Raising a lower bound a few Pauli strings at a time: 2 electrons in 3 orbitals of 1-azabutadiene with its C2–C3–N–H9 dihedral at 0°

1-azabutadiene (C₃H₅N, SMILES C=CC=N, with its heavy atoms numbered from the left), with its C2–C3–N–H9 dihedral at 0°. Bond lengths in Å: C1–C2 1.33; C3–N 1.26. We keep 2 electrons in 3 delocalized RHF/6-31G* orbitals, named by their main parts, and freeze the other 28. Filled in the mean field: 1 = π(C1–C2). Empty: 2 = π*(C1–C2) − π*(C3–N), 3 = π*(C1–C2) + π*(C3–N).

Let a_p and b_p remove an up and a down electron from orbital p, and E_pq = a_p†a_q + b_p†b_q. Then H = Σ h_pq E_pq + ½ Σ (pq|rs) (E_pq E_rs − δ_qr E_ps) is defined by these rounded integrals, with h_pq = h_qp and (pq|rs) = (qp|rs) = (rs|pq). Any others are set to zero. That can drop small repulsion integrals. With that and the rounding, this H is only a model of the active space. Energies are in millihartree.
h11 = −854, h22 = −447, h33 = −282, h12 = −18, h13 = 34, h23 = −162
(11|11) = 446, (11|22) = 350, (11|33) = 350, (22|22) = 368, (22|33) = 367, (33|33) = 409
(12|12) = 84, (13|13) = 64, (23|23) = 136
(11|12) = 18, (11|13) = −34, (11|23) = 110, (22|12) = 6, (22|13) = 3, (22|23) = 5, (33|12) = −42, (33|13) = −30, (33|23) = −19
(12|13) = 57, (12|23) = 42, (13|23) = −21

Number the spin orbitals so that c_p = a_p and c_(p+3) = b_p. The Jordan–Wigner transformation gives each a qubit, with c_j = Z_1⋯Z_(j−1)(X_j + iY_j)/2, so that its occupation is (1 − Z_j)/2. Then H is the average of this sum and its image under the exchange of up and down, j ↔ j + 3:
−352.25 + 5 Z1 − 344 Z2 − 539.5 Z3 − 37.5 Y1Y2 − 37.5 X1X2 − 87.5 Y2Y3 − 87.5 X2X3 + 133 Z1Z2 + 143 Z1Z3 + 111.5 Z1Z4 + 175 Z1Z5 + 175 Z1Z6 + 19.5 Y1Y3 + 19.5 X1X3 + 115.5 Z2Z3 + 92 Z2Z5 + 183.5 Z2Z6 + 102.25 Z3Z6 − 16 Y1Z2Y3 − 16 X1Z2X3 − 26.5 Z1Y2Y3 − 26.5 Z1X2X3 − 9 Y1Y2Z4 − 9 X1X2Z4 − 55 Z1Y5Y6 − 55 Z1X5X6 + 10.5 Y1Y2Z3 − 3 Y1Y2Z5 + 21 Y1Y2Z6 + 10.5 X1X2Z3 − 3 X1X2Z5 + 21 X1X2Z6 − 2.5 Y2Y3Z5 − 2.5 X2X3Z5 + 9.5 Y2Y3Z6 + 9.5 X2X3Z6 + 17 Y1Z2Y3Z4 + 17 X1Z2X3Z4 + 21 Y1Y2Y4Y5 + 42 Y1Y2X4X5 + 21 Y1Y2Y5Y6 + 21 Y1Y2X5X6 − 1.5 Y1Z2Y3Z5 + 15 Y1Z2Y3Z6 + 21 X1X2X4X5 + 21 X1X2Y5Y6 + 21 X1X2X5X6 − 1.5 X1Z2X3Z5 + 15 X1Z2X3Z6 + 34 Y2Y3Y5Y6 + 68 Y2Y3X5X6 + 34 X2X3X5X6 + 28.5 Y1Z2Y3Y4Y5 + 28.5 X1Z2X3Y4Y5 + 28.5 Y1Z2Y3X4X5 − 10.5 Y1Z2Y3Y5Y6 − 10.5 Y1Z2Y3X5X6 + 28.5 X1Z2X3X4X5 − 10.5 X1Z2X3Y5Y6 − 10.5 X1Z2X3X5X6 + 16 Y1Z2Y3Y4Z5Y6 + 32 Y1Z2Y3X4Z5X6 + 16 X1Z2X3X4Z5X6

E₀ is the lowest energy of this finite-basis H for N↑ = 1 up and N↓ = 1 down electrons. ⟨H⟩ is linear in the moments, the expectation values of Pauli strings. As H is real, we can take the state to be real. Then strings with an odd number of Y's have moment zero, and so do those that change N↑ by an odd number. We also average the state over the exchange, so that images have the same moment. Minimizing ⟨H⟩ over all values of the moments that meet a chosen set of necessary conditions is a semidefinite program, and gives a lower bound (the moment or sum-of-squares hierarchy, or bootstrap).

The conditions that we impose are:
- Box bounds: every moment is within ±1.
- The square O†O has ⟨O†O⟩ ≥ 0 for every real combination O of the operators in a chosen basis, so that their moment matrix ⟨A†B⟩ is positive semidefinite. The basis can hold 1 and any string that is quadratic in the fermions: a single Z, or X or Y on each of two qubits with Z's between them, times i if it has one Y. The matrix has two blocks: mixed, for those that change N↑ by one, and same-spin, for the others. A moment enters the program when it first appears in H or in a condition, so a larger basis can bring new unknowns. So we test a candidate on the known part of its matrix, leaving out the operators whose products with it are new moments.
- Sum rules: ⟨(2N↑ − 2)P⟩ = ⟨(2N↓ − 2)P⟩ = 0 for every operator P that the basis can hold, where 2N↑ = 3 − Z1 − Z2 − Z3 and 2N↓ = 3 − Z4 − Z5 − Z6.

This H is small enough to diagonalize, so we do that first. To make a trial state, we take the main kets of the exact lowest state, and optimize and round their amplitudes. This trial state, which we don't normalize, gives an upper bound. Its kets give the qubits in order, with Z = 1 on 0 and Z = −1 on 1.
ψ = 500|100100⟩ − 67|010010⟩ − 43|001010⟩ − 43|010001⟩ − 34|001001⟩ + 4|010100⟩ + 4|100010⟩
Its energy is U ≈ −1287.279, and its correlation energy, counted from its first ket, is 25. By the gap we mean U minus the lower bound, and by a gain or loss a rise or fall of the lower bound. We also use E₀ to judge our progress and decide when to stop.

We start with these operators in the basis:
Block same-spin: 1, Z1, iY1X2, Y1Y2, iY1Z2X3, Y1Z2Y3, X1X2, iX1Y2, X1Z2X3, iX1Z2Y3, Z2, iY2X3, Y2Y3, X2X3, iX2Y3, Z3
The bound is then −2094.

At each step we look for single operators or small groups that would rule out the current minimizer, and shortlist them, mainly by cheap estimates that use ψ. We try each candidate by solving again, and keep the one that raises the bound most per operator. Those that we show or work through are picked afterwards: the winner, and a sample that favours large gains and violations. Choices are made before rounding, and ties or very near ties are broken arbitrarily. Gains, losses and computed bounds follow from the rounded gaps, so a very small gain or loss shows as zero. Moments, matrix entries, weights and other diagnostics are each rounded from unrounded values, so they can disagree in the last digits, or show as zero when small. Numbers are computed in floating point unless they are called proved. Proved bounds are rounded outwards, and the windows between them come from the printed numbers, as do percentages. By the minimizer we mean the optimal moments, taken near their analytic centre if they aren't unique.

The dual solution is a certificate: it writes ⟨H⟩ as the bound plus nonnegative terms, such as weighted squares. A term's slack is its value in ψ, so the slacks add up to the gap and show where the bound, or ψ, falls short. In a tight certificate, an operator's square can therefore have a large weight only if the operator nearly annihilates ψ. A certificate's split into squares isn't unique, so squares that we quote in different places can come from different splits.

Step 1. The gap is 807. We try 23 candidates, and show 11.
(a) The minimizer has ⟨Z3Z6⟩ = −1 (0.97 in ψ) and ⟨Z3⟩ = 1.00. For O = Z3 + Z6 − 1,
⟨O†O⟩ = 3 + 2⟨Z3Z6⟩ − 4⟨Z3⟩ = 3.00 − 2.00 − 4.00 = −3.00, against 1.0 in ψ.
Adding Z6 would constrain ⟨Y1Y2Z6⟩, ⟨X1X2Z6⟩, ⟨Z3Z6⟩, ⟨Y2Y3Z6⟩ and ⟨X2X3Z6⟩, whose box-bound terms have slack 24 + 24 + 20 + 12 + 12 = 92. It gains 96.
(b) The minimizer has ⟨Z1Z4⟩ = −1 (1.00 in ψ) and ⟨Z1⟩ = −0.99. For O = iY1Z2Z3X4 + Y1Z2Z3Y4 − X1Z2Z3X4,
⟨O†O⟩ = 3 + 4⟨Z1⟩ + 2⟨Z1Z4⟩ = 3.00 − 3.96 − 2.00 = −2.96, against 1.3 in ψ.
Adding iY1Z2Z3X4, Y1Z2Z3Y4 and X1Z2Z3X4 would constrain ⟨Z1Z4⟩, whose box-bound term has slack 57. They gain 74.
Gains from other candidates: Z4 → 203; Z4, Y5Y6 and Z6 → 466; Y4Y5 → 184; X4X5 → 184; X4X5, Y5Y6 and Z6 → 440; X4X5, X5X6 and Z6 → 440; Y5Y6 → 216; Y5Y6 and X5X6 → 390; X5X6 → 216.
We keep Y5Y6.

Step 2. The gap is 591. We try 23 candidates, and show 10.
Terms with most slack, taking at most one from each block: 29(1 + ⟨Z1Z4⟩) has 57; 52(1 − ⟨Z1X5X6⟩) has 51.
(a) The minimizer has ⟨Y1Y2Z6⟩ = −1 (0.01 in ψ; coefficient 21 in ⟨H⟩, counting every term with this moment), ⟨Z3⟩ = 0.99 and ⟨Y1Y2⟩ = 0.15. For O = Z3 + 0.7 Y4Y5 − 0.7,
⟨O†O⟩ = 1.98 + 1.4⟨Y1Y2Z6⟩ − 1.4⟨Z3⟩ − 0.98⟨Y1Y2⟩ = 1.98 − 1.40 − 1.39 − 0.15 = −0.96, against 0.62 in ψ.
Adding Y4Y5 would constrain ⟨Y1Y2X4X5⟩, ⟨Y1Y2Z6⟩, ⟨Y1Z2Y3Y4Y5⟩, ⟨X1Z2X3Y4Y5⟩ and 3 more, whose box-bound terms have slack 31 + 24 + 24 + 24 + 43 = 146. It gains 165.
(b) The minimizer has ⟨X2X3X5X6⟩ = −1 (0.03 in ψ; coefficient 34 in ⟨H⟩), ⟨Y1Z2Y3X5X6⟩ = 1 (0.00 in ψ; coefficient −10.5 in ⟨H⟩), ⟨Z2Z3⟩ = 0.96, ⟨Y1Y2Z3⟩ = 0.15, ⟨Y2Y3X5X6⟩ = −0.10 and ⟨Y1Z2Y3Y5Y6⟩ = 0.05. For O = X5X6 − 0.6 Y1Z2Y3 + 0.6 X2X3 + 0.6 Y5Y6,
⟨O†O⟩ = 2.08 − 1.2⟨Y1Z2Y3X5X6⟩ + 1.2⟨X2X3X5X6⟩ − 1.2⟨Z2Z3⟩ − 0.72⟨Y1Y2Z3⟩ − 0.72⟨Y1Z2Y3Y5Y6⟩ + 0.72⟨Y2Y3X5X6⟩ = 2.08 (diagonal) − 3.77 (cross terms) = −1.69, against 1.0 in ψ.
Adding X5X6 would constrain ⟨Z1X5X6⟩, ⟨X2X3X5X6⟩, ⟨Y1Y2X5X6⟩, ⟨X1X2X5X6⟩ and 3 more, whose box-bound terms have slack 51 + 35 + 21 + 21 + 33 = 161. It gains 174.
Gains from other candidates: Z4 → 158; X4X5 → 165; X4X5, X5X6 and Z6 → 363; Z6 → 88; iY1Z2Z3X4, Y1Z2Z3Y4 and iX1Z2Z3Y4 → 69; iY1Z2Z3X4, X1Z2Z3X4 and iX1Z2Z3Y4 → 69; iX2Z3Z4Y5, iY3Z4Z5X6 and X3Z4Z5X6 → 28; iY3Z4Z5X6, Y3Z4Z5Y6 and X3Z4Z5X6 → 20.
We keep X5X6. To see why X5X6 and Y5Y6 go together, note that X5X6|100100⟩ = −Y5Y6|100100⟩. So this ket of ψ is annihilated by X5X6 + Y5Y6. Its square averages to 0.14 in ψ, against 1.0 for X5X6 alone. The new certificate has X5X6 in the square of Z1 − 0.53 Y2Y3 − 0.53 X2X3 − 0.34 Y5Y6 − 0.34 X5X6 + 0.92 + …, with weight 94, and its cross terms with X5X6 supply all of the coefficient 34 of ⟨X2X3X5X6⟩ in ⟨H⟩.

Step 3. The gap is 417. We try 23 candidates, and show 7.
Terms with most slack: 29(1 + ⟨Z1Z4⟩) has 57; 42(1 + ⟨Y1Y2X4X5⟩) has 31; 32(1 + ⟨Y1Z2Y3X4Z5X6⟩) has 28.
(a) The minimizer has ⟨Z1Z4⟩ = −1 (1.00 in ψ) and ⟨Z1⟩ = −0.98. For O = iY1Z2Z3X4 + Y1Z2Z3Y4 − X1Z2Z3X4,
⟨O†O⟩ = 3 + 4⟨Z1⟩ + 2⟨Z1Z4⟩ = 3.00 − 3.92 − 2.00 = −2.92, against 1.3 in ψ.
Adding iY1Z2Z3X4, Y1Z2Z3Y4 and X1Z2Z3X4 would constrain ⟨Z1Z4⟩, whose box-bound term has slack 57. They gain 72.
(b) The minimizer has ⟨Y1Y2Z4⟩ = 1 (−0.02 in ψ; coefficient −9 in ⟨H⟩), ⟨Y1Y2X4X5⟩ = −1 (−0.26 in ψ; coefficient 42 in ⟨H⟩), ⟨Y1Y2⟩ = 0.16 and ⟨X1X2⟩ = 0.16. For O = Z1 − Y4Y5 − 0.6 X1X2 + 0.7,
⟨O†O⟩ = 2.85 − 2⟨Y1Y2Z4⟩ + 1.4⟨Z1⟩ + 1.2⟨Y1Y2X4X5⟩ − 1.4⟨Y1Y2⟩ − 0.84⟨X1X2⟩ = 2.85 − 2.00 − 1.37 − 1.20 − 0.22 − 0.13 = −2.07, against 1.2 in ψ.
Adding Y4Y5 would constrain ⟨Y1Y2X4X5⟩, ⟨Y1Y2Z6⟩, ⟨Y1Z2Y3Y4Y5⟩, ⟨X1Z2X3Y4Y5⟩ and 2 more, whose box-bound terms have slack 31 + 24 + 24 + 24 + 22 = 125. It gains 143.
Gains from other candidates: Y4Y5, Y4Z5Y6 and X4X5 → 304; Y4Y5, X4X5 and X4Z5X6 → 304; Y4Z5Y6 → 114; Z6 → 73; iY3Z4Z5X6, X3Z4Z5X6 and iX3Z4Z5Y6 → 20.
We keep Y4Y5. The new certificate has Y4Y5 in the square of X1X2 + 0.97 iX1Y2 − 0.71 Z1 + 0.51 Y4Y5 + …, with weight 41, and its cross terms with Y4Y5 supply all of the coefficient 42 of ⟨Y1Y2X4X5⟩ in ⟨H⟩.

Step 4. The gap is 273.9. We try 22 candidates, and show 9.
Terms with most slack: 29(1 + ⟨Z1Z4⟩) has 57; 32(1 + ⟨Y1Z2Y3X4Z5X6⟩) has 28; 24(1 + ⟨X1X2Z6⟩) has 24.
(a) The minimizer has ⟨Z1Z4⟩ = −1 (1.00 in ψ) and ⟨Z1⟩ = −0.96. For O = iY1Z2Z3X4 − X1Z2Z3X4 + iX1Z2Z3Y4,
⟨O†O⟩ = 3 + 4⟨Z1⟩ + 2⟨Z1Z4⟩ = 3.00 − 3.84 − 2.00 = −2.84, against 1.3 in ψ.
Adding iY1Z2Z3X4, X1Z2Z3X4 and iX1Z2Z3Y4 would constrain ⟨Z1Z4⟩, whose box-bound term has slack 57. They gain 66.6.
(b) The minimizer has ⟨X1X2Z4⟩ = 1 (−0.02 in ψ; coefficient −9 in ⟨H⟩), ⟨X1Z2X3X4X5⟩ = −1 (−0.17 in ψ; coefficient 28.5 in ⟨H⟩) and ⟨X1X2X4X5⟩ = −1 (−0.26 in ψ; coefficient 21 in ⟨H⟩). For O = X4X5 − 0.6 Z1 + 0.6 X1X2 + 0.6 X1Z2X3,
⟨O†O⟩ = 2.08 − 1.2⟨X1X2Z4⟩ + 1.2⟨X1X2X4X5⟩ + 1.2⟨X1Z2X3X4X5⟩ = 2.08 − 1.20 − 1.20 − 1.20 = −1.52, against 1.6 in ψ.
Adding X4X5 would constrain ⟨X1X2Z6⟩, ⟨Y1Z2Y3X4X5⟩, ⟨X1Z2X3X4X5⟩, ⟨X1X2X4X5⟩ and ⟨X1X2Z4⟩, whose box-bound terms have slack 24 + 24 + 24 + 16 + 6 = 94. It gains 92.9.
Gains from other candidates: Z4 → 88.0; Y4Z5Y6 → 91.0; X4Z5X6 → 90.8; Z5 → 34.3; Z6 → 45.8; iY1Z2Z3X4, Y1Z2Z3Y4 and X1Z2Z3X4 → 66.6; iY3Z4Z5X6, Y3Z4Z5Y6 and iX3Z4Z5Y6 → 20.0.
We keep X4X5.

Step 5. The gap is 181.0. We try 23 candidates, and show 12.
(a) The minimizer has ⟨Z1Z4⟩ = −1 (1.00 in ψ) and ⟨Z1⟩ = −0.93. For O = iY1Z2Z3X4 + Y1Z2Z3Y4 + iX1Z2Z3Y4,
⟨O†O⟩ = 3 + 4⟨Z1⟩ + 2⟨Z1Z4⟩ = 3.00 − 3.72 − 2.00 = −2.72, against 1.3 in ψ.
Adding iY1Z2Z3X4, Y1Z2Z3Y4 and iX1Z2Z3Y4 would constrain ⟨Z1Z4⟩, whose box-bound term has slack 57. They gain 59.2.
(b) The minimizer has ⟨Z1Z2⟩ = −0.97 and ⟨Z1Z5⟩ = −0.90. For O = Z1 + Z2 + Z4,
⟨O†O⟩ = 3 + 2⟨Z1Z2⟩ + 2⟨Z1Z4⟩ + 2⟨Z1Z5⟩ = 3.00 − 1.94 − 2.00 − 1.80 = −2.74, against 1.1 in ψ.
Adding Z4 would constrain ⟨Z1Z4⟩, ⟨Y1Z2Y3Z4⟩ and ⟨X1Z2X3Z4⟩, whose box-bound terms have slack 57 + 2 + 2 = 61. It gains 79.7.
Gains from other candidates: Y4Z5Y6 → 68.3; X4Z5X6 → 68.3; Z5 → 35.0; Z6 → 21.5; iY1Z2Z3X4, Y1Z2Z3Y4 and X1Z2Z3X4 → 59.2; Y1Z2Z3Y4, X1Z2Z3X4 and iX1Z2Z3Y4 → 59.2; Y1Z2Z3Z4Y5, Y3Z4Y5 and X3Z4X5 → 9.3; iY1Z2Z3Z4Z5X6, Y1Z2Z3Z4Z5Y6 and X1Z2Z3Z4Z5X6 → 17.9; iY3Z4Z5X6, Y3Z4Z5Y6 and X3Z4Z5X6 → 19.0; Y3Z4Z5Y6, X3Z4Z5X6 and iX3Z4Z5Y6 → 19.0.
We keep Z4.

Step 6. The gap is 101.3. We try 22 candidates, and show 7.
Terms with most slack: 32(1 + ⟨Y1Z2Y3X4Z5X6⟩) has 28; 16(1 + ⟨Y1Z2Y3Y4Z5Y6⟩) has 14.
(a) The minimizer has ⟨Y1Z2Y3Z6⟩ = −1 (0.00 in ψ; coefficient 15 in ⟨H⟩) and ⟨Y1Z2Y3X4Z5X6⟩ = −1 (−0.13 in ψ; coefficient 32 in ⟨H⟩). For O = X3Z4Z5X6 − 0.7 Y1Z2Z3Y4 + 0.7 Y1Z2Z3Z4Z5Y6,
⟨O†O⟩ = 1.98 + 1.4⟨Y1Z2Y3X4Z5X6⟩ + 1.4⟨Y1Z2Y3Z6⟩ = 1.98 − 1.40 − 1.40 = −0.82, against 1.8 in ψ.
Adding Y1Z2Z3Y4, Y1Z2Z3Z4Z5Y6 and X3Z4Z5X6 would constrain ⟨Y1Z2Y3X4Z5X6⟩ and ⟨Y1Z2Y3Z6⟩, whose box-bound terms have slack 28 + 9 = 37. They gain 12.5.
(b) The minimizer has ⟨Y1Z2Y3Z5⟩ = 1 (0.00 in ψ; coefficient −1.5 in ⟨H⟩) and ⟨Z2Z3⟩ = 0.91. For O = Z2 − Z3 − Y4Z5Y6,
⟨O†O⟩ = 3 − 2⟨Z2Z3⟩ − 2⟨Y1Z2Y3Z5⟩ + 2⟨Y1Z2Y3Z6⟩ = 3.00 − 1.82 − 2.00 − 2.00 = −2.82, against 1.1 in ψ.
Adding Y4Z5Y6 would constrain ⟨Y1Z2Y3X4Z5X6⟩, ⟨Y1Z2Y3Y4Z5Y6⟩, ⟨Y1Z2Y3Z6⟩ and ⟨Y1Z2Y3Z5⟩, whose box-bound terms have slack 28 + 14 + 9 + 8 = 59. It gains 66.6.
Gains from other candidates: Y4Z5Y6, Z5 and Z6 → 85.1; X4Z5X6 → 66.6; X4Z5X6, Z5 and Z6 → 85.1; Z5 and Z6 → 34.3; X1Z2Z3Z4X5, Y3Z4Y5 and X3Z4X5 → 8.4.
We keep Y4Z5Y6.

Step 7. The gap is 34.7. We try 23 candidates, and show 11.
(a) The minimizer has ⟨X1Z2X3X4Z5X6⟩ = −1 (−0.13 in ψ; coefficient 16 in ⟨H⟩) and ⟨Z3⟩ = 0.97. For O = Y3Y4 − 0.7 X1Z2Z3Z4Z5X6 − 0.7 iX3Y4,
⟨O†O⟩ = 1.98 + 1.4⟨X1Z2X3X4Z5X6⟩ − 1.4⟨Z3⟩ = 1.98 − 1.40 − 1.36 = −0.78, against 0.43 in ψ.
Adding X1Z2Z3Z4Z5X6, Y3Y4 and iX3Y4 would constrain ⟨X1Z2X3X4Z5X6⟩, whose box-bound term has slack 13.9. They gain 12.2.
(b) The minimizer has ⟨X1Z2X3Z5⟩ = 1 (0.00 in ψ; coefficient −1.5 in ⟨H⟩), ⟨X1Z2X3Z6⟩ = −1 (0.00 in ψ; coefficient 15 in ⟨H⟩) and ⟨Z2Z3⟩ = 0.91. For O = Z2 − Z3 − X4Z5X6,
⟨O†O⟩ = 3 − 2⟨Z2Z3⟩ − 2⟨X1Z2X3Z5⟩ + 2⟨X1Z2X3Z6⟩ = 3.00 − 1.82 − 2.00 − 2.00 = −2.82, against 1.1 in ψ.
Adding X4Z5X6 would constrain ⟨X1Z2X3X4Z5X6⟩, ⟨X1Z2X3Z5⟩ and ⟨X1Z2X3Z6⟩, whose box-bound terms have slack 13.9 + 8.9 + 7.6 = 30.4. It gains 30.3.
Gains from other candidates: iY4Z5X6 → 0.3; Z5 → 18.5; Z5 and Z6 → 18.5; Z6 → 18.5; Y1Z2Z3Y4, iX1Z2Z3Y4 and iY3Z4Z5X6 → 8.9; iX1Z2Z3Y4, iY3Z4Z5X6 and Y3Z4Z5Y6 → 12.2; X1Z2Z3Z4Z5X6, iX1Z2Z3Z4Z5Y6 and Y3Y4 → 12.2; X1Z2Z3Z4Z5X6, iY3X4 and Y3Y4 → 8.9; Y2Z3Y4, Y2Z3Z4Z5Y6 and X2Z3Z4Z5X6 → 8.5.
We keep X4Z5X6.

If a square averages to −v at the minimizer, forcing it up to zero should raise the bound by about kv²/2, where k is its stiffness. A new operator often gains more than that, since it allows other squares too. One extra solve gives the stiffness of every square: 1/k = gᵀ(∇²Φ)⁻¹g, where g is the gradient of that average with respect to the independent moments, and Φ = −μ Σ log det is the interior-point solver's barrier, summed over the blocks and scalar inequalities, at the central path's point with μ = gap/200. These estimates can be a poor guide, so we leave them out at steps where box bounds account for much of the gap, and out of a step's table, or its set of worked examples, if that has an estimate far above the gap.

Step 8. The gap is 4.40. We try 23 candidates, and show 8.
(a) The minimizer has ⟨Z2Z5⟩ = 0.64 (0.97 in ψ), ⟨Z1Z6⟩ = −0.82 (−0.95 in ψ), ⟨Z1Z2⟩ = −0.97, ⟨Z1Z5⟩ = −0.71, ⟨Z2Z3⟩ = 0.90 and ⟨Z2Z6⟩ = 1. For O = Z5 − 0.9 Z3 + 0.5 Z2 + 0.5 Z4,
⟨O†O⟩ = 2.31 − 1.8⟨Z2Z6⟩ + ⟨Z2Z5⟩ + ⟨Z1Z2⟩ − 0.9⟨Z2Z3⟩ − 0.9⟨Z1Z6⟩ + 0.5⟨Z1Z5⟩ = 2.31 (diagonal) − 2.56 (cross terms) = −0.25, against 0.12 in ψ.
Adding Z5 would give the enlarged matrix the lowest eigenvalue −0.13, whose eigenvector's square has stiffness 630, which suggests a gain of 5.3, except that a gain can't exceed the gap. It gains 1.73.
(b) The minimizer has ⟨Z2Z6⟩ = 1 (0.96 in ψ), ⟨Z2⟩ = 0.930 and ⟨Z3⟩ = 0.972. For O = Y2Z3Z4Z5Y6 + 0.7 X2Z3Z4Z5X6 − 0.3 iY2Z3Z4Z5X6,
⟨O†O⟩ = 1.58 − 1.4⟨Z2Z6⟩ − 0.6⟨Z3⟩ + 0.42⟨Z2⟩ = 1.5800 − 1.4000 − 0.5832 + 0.3906 = −0.0126, against 0.054 in ψ.
Adding iY2Z3Z4Z5X6, Y2Z3Z4Z5Y6 and X2Z3Z4Z5X6 would give eigenvalue −0.0084 and stiffness 5300, so we expect 0.19. They gain 0.11.
Gains from other candidates: iY4Z5X6 and iX4Z5Y6 → 0.02; iY4Z5X6, iX4Z5Y6 and iY5X6 → 0.05; Z6 → 1.73; iY2Z3Z4Z5X6, Y2Z3Z4Z5Y6 and iX2Z3Z4Z5Y6 → 0.11; iY3Z4X5, Y3Z4Y5 and X3Z4X5 → 0.11; Y3Z4Y5, X3Z4X5 and iX3Z4Y5 → 0.11.
We keep Z5. Note that Z5|100100⟩ = −Z4|100100⟩. So this ket of ψ is annihilated by Z5 + Z4. Its square averages to 0.046 in ψ, against 1.0 for Z5 alone.

Step 9. The gap is 2.665.
Terms with most slack: the square of Y1Y2 + X1X2 + 0.97 Y2Y3 + 1.39 + … with weight 1.4 has 1.8.
We find no single operator or small group that rules out the minimizer.
A larger group can help where its members can't. So when progress is slow, we may also add many of a block's operators at once, and repeatedly drop those that the certificate needs least. Of the groups along the way that are small enough for one step (never over 14) and keep over 15% of the gain that the pruning starts with, we take the one that gains most per operator. Blocks that lack fewer than four operators are left out. A dash means that the operators added gain too little to be worth pruning, or that pruning left no such group.
block | missing operators | gain from all | group left by pruning | its gain | per operator
same-spin | 7 | 0.000 | – | – | –
mixed | 36 | 2.659 | iY1Z2Z3X4, iX1Z2Z3Y4, iY2Z3Z4X5, Y2Z3Z4Z5Y6, X2Z3Z4X5, iX2Z3Z4Y5, iX2Z3Z4Z5Y6, iY3Z4X5, Y3Z4Y5, X3Z4X5, iX3Z4Y5 | 2.242 | 0.204
We keep iY1Z2Z3X4, iX1Z2Z3Y4, iY2Z3Z4X5, Y2Z3Z4Z5Y6, X2Z3Z4X5, iX2Z3Z4Y5, iX2Z3Z4Z5Y6, iY3Z4X5, Y3Z4Y5, X3Z4X5 and iX3Z4Y5.

With 19 operators added, the bound is −1287.702 and the gap is 0.423. We stop here to keep the program small.

Gains from completing one block: same-spin → 0.086; mixed → 0.417.
Putting every allowed operator into the basis would leave a gap of 0.006.

To see which of the first 8 choices still matter, we take each out of the final basis in turn:
operators | gain when added | loss if removed now
Y5Y6 | 216 | 11.49
X5X6 | 174 | 43.9
Y4Y5 | 143 | 0.076
X4X5 | 92.9 | 0.038
Z4 | 79.7 | 76.6
Y4Z5Y6 | 66.6 | 13.96
X4Z5X6 | 30.3 | 13.96
Z5 | 1.73 | 1.138

The sum-of-squares certificate for the conditions that we chose, rounded to rational numbers and verified in exact arithmetic, proves E₀ ≥ −1287.703. These are some of its main squares:
weight | operator | slack
151 | X1Z2X3 + 0.98 iX1Z2Y3 + 0.39 X1X2 + 0.36 iX1Y2 + … | 0.180
76 | X2Z3Z4X5 + 0.77 iY2Z3Z4X5 − 0.41 iY3Z4X5 − 0.3 X3Z4X5 + … | 0.064
40 | Y2Y3 + 0.91 X1X2 + 0.88 iX1Y2 − 0.74 + … | 0.132
13 | iX3Z4Y5 + 0.9 X3Z4X5 − 0.86 Y3Z4Y5 + 0.79 iY3Z4X5 + … | 0.035
5.1 | iX2Z3Z4Y5 − 0.99 iY2Z3Z4X5 + 0.67 iY1Z2Z3X4 − 0.63 iX1Z2Z3Y4 + … | 0.012
Note that X1Z2X3|100100⟩ = −iX1Z2Y3|100100⟩. So this ket of ψ is annihilated by X1Z2X3 + iX1Z2Y3. Its square averages to 0.046 in ψ, against 1.0 for X1Z2X3 alone.
Note that X2Z3Z4X5|100100⟩ = −iY2Z3Z4X5|100100⟩. So this ket of ψ is annihilated by X2Z3Z4X5 + iY2Z3Z4X5. Its square averages to 0.10 in ψ, against 1.0 for X2Z3Z4X5 alone.
Note that X1X2|100100⟩ = −iX1Y2|100100⟩. So this ket of ψ is annihilated by X1X2 + iX1Y2. Its square averages to 0.10 in ψ, against 1.0 for X1X2 alone.

With the trial state, we have proved −1287.703 ≤ E₀ ≤ −1287.279, a window of 0.424, or 1.7% of ψ's correlation energy. Our earlier diagonalization gave E₀ ≈ −1287.285, so the lower bound is off by 0.418 and the upper by 0.006.